A strict-correlation bound on the ground state of three electrons hopping on 5 sites in a row

A finite lattice model has three spin-polarized electrons, at most one per site. The sites are at A 0, B 1, C 2, D 3, E 4. The softened Coulomb pair energy 180/(r + 2) is rounded to w = 60, 45, 36, 30 at distances r = 1, 2, 3, 4. With n_i counting the particles on site i, the Hamiltonian is Ĥ = T + W, where W is the total repulsion and T hops with amplitude −t = −3 along the bonds AB, BC, CD, DE. E₀ is its lowest eigenvalue.

Bounds are rounded outwards (lower ones down, upper ones up). Gaps come from the printed numbers.

The pair energies are
   B  C  D  E
A 60 45 36 30
B    60 45 36
C       60 45
D          60

Upper bounds. Without hopping, the best configuration (list of occupied sites) is ACE, with repulsion 45 + 30 + 45 = 120, so E₀ ≤ 120. A trial vector from diagonalizing 10 states gives E₀ ≤ 117.053, with ⟨n⟩ = A 0.98, B 0.12, C 0.80, D 0.12, E 0.98. Gaps are relative to the 2.947 that hopping gains.

Lower bounds. For any potential u, Ĥ = (T + Σ u_i n_i) + (W − Σ u_i n_i). The first part describes free fermions, and is at least the sum of its lowest filled levels, which are rounded down here. The second is classical, and is at least its minimum over the 10 configurations.
1. Take u = 0. The filled levels sum to −5.197 − 3.000 + 0.000 = −8.197. The classical minimum is 120, at ACE. So E₀ ≥ 111.803 (gap 178%).
2. Take the mean field of the trial occupations, Σ_{j≠i} w_ij ⟨n_j⟩, rounded and shifted: u = (0, 70, 26, 70, 0). The filled levels sum to −0.130 − 0.129 + 25.597 = 25.338. The classical minimum is 165 − 166 = −1, at BCD. So E₀ ≥ 24.338 (gap 3146%).
3. Maximize over u, which is Kohn–Sham theory with the strictly correlated functional, and round: u = (0, 15, 9, 15, 0). The filled levels sum to −0.653 − 0.578 + 7.049 = 5.818. The classical minimum is 141 − 30 = 111, at ABD (tied with ABE, ACE, ADE and BDE). So E₀ ≥ 116.818 (gap 8.0%).

Before u is rounded, mixtures of the free ground states and of the classical minima share one density, A 0.97, B 0.12, C 0.81, D 0.12, E 0.97 (uncertified; rounding makes them total 2.99). The determinant of the filled levels is itself a trial state, with energy at most 117.2. The gap of 0.235 has two sources: the trial vector lies 0.062 above step 3's sum of levels and 0.173 above its classical minimum. Seven of the vector's likeliest configurations are
configuration | repulsion W | Σu | W − Σu above its minimum | probability
ACE | 45 + 30 + 45 = 120 | 9 | 0 | 0.7703
ABE | 60 + 30 + 36 = 126 | 15 | 0 | 0.0977
ADE | 36 + 30 + 60 = 126 | 15 | 0 | 0.0977
ACD | 45 + 36 + 60 = 141 | 24 | 6 | 0.0141
BCE | 60 + 36 + 45 = 141 | 24 | 6 | 0.0141
ABD | 60 + 36 + 45 = 141 | 30 | 0 | 0.0030
BDE | 45 + 36 + 60 = 141 | 30 | 0 | 0.0030

Changing the hopping, with u optimized anew and each gap relative to that hopping's gain:
t | E₀ ≥, with u = 0 | E₀ ≥, best u | E₀ ≤ | gap
1 | 117.2 | 119.5550 | 119.5905 | 8.7%
3 | 111.8 | 116.818 | 117.053 | 8.0%
10 | 92.6 | 101.33 | 102.48 | 6.6%
30 | 38.0 | 49.40 | 51.24 | 2.7%
100 | −153.3 | −140.06 | −138.27 | 0.69%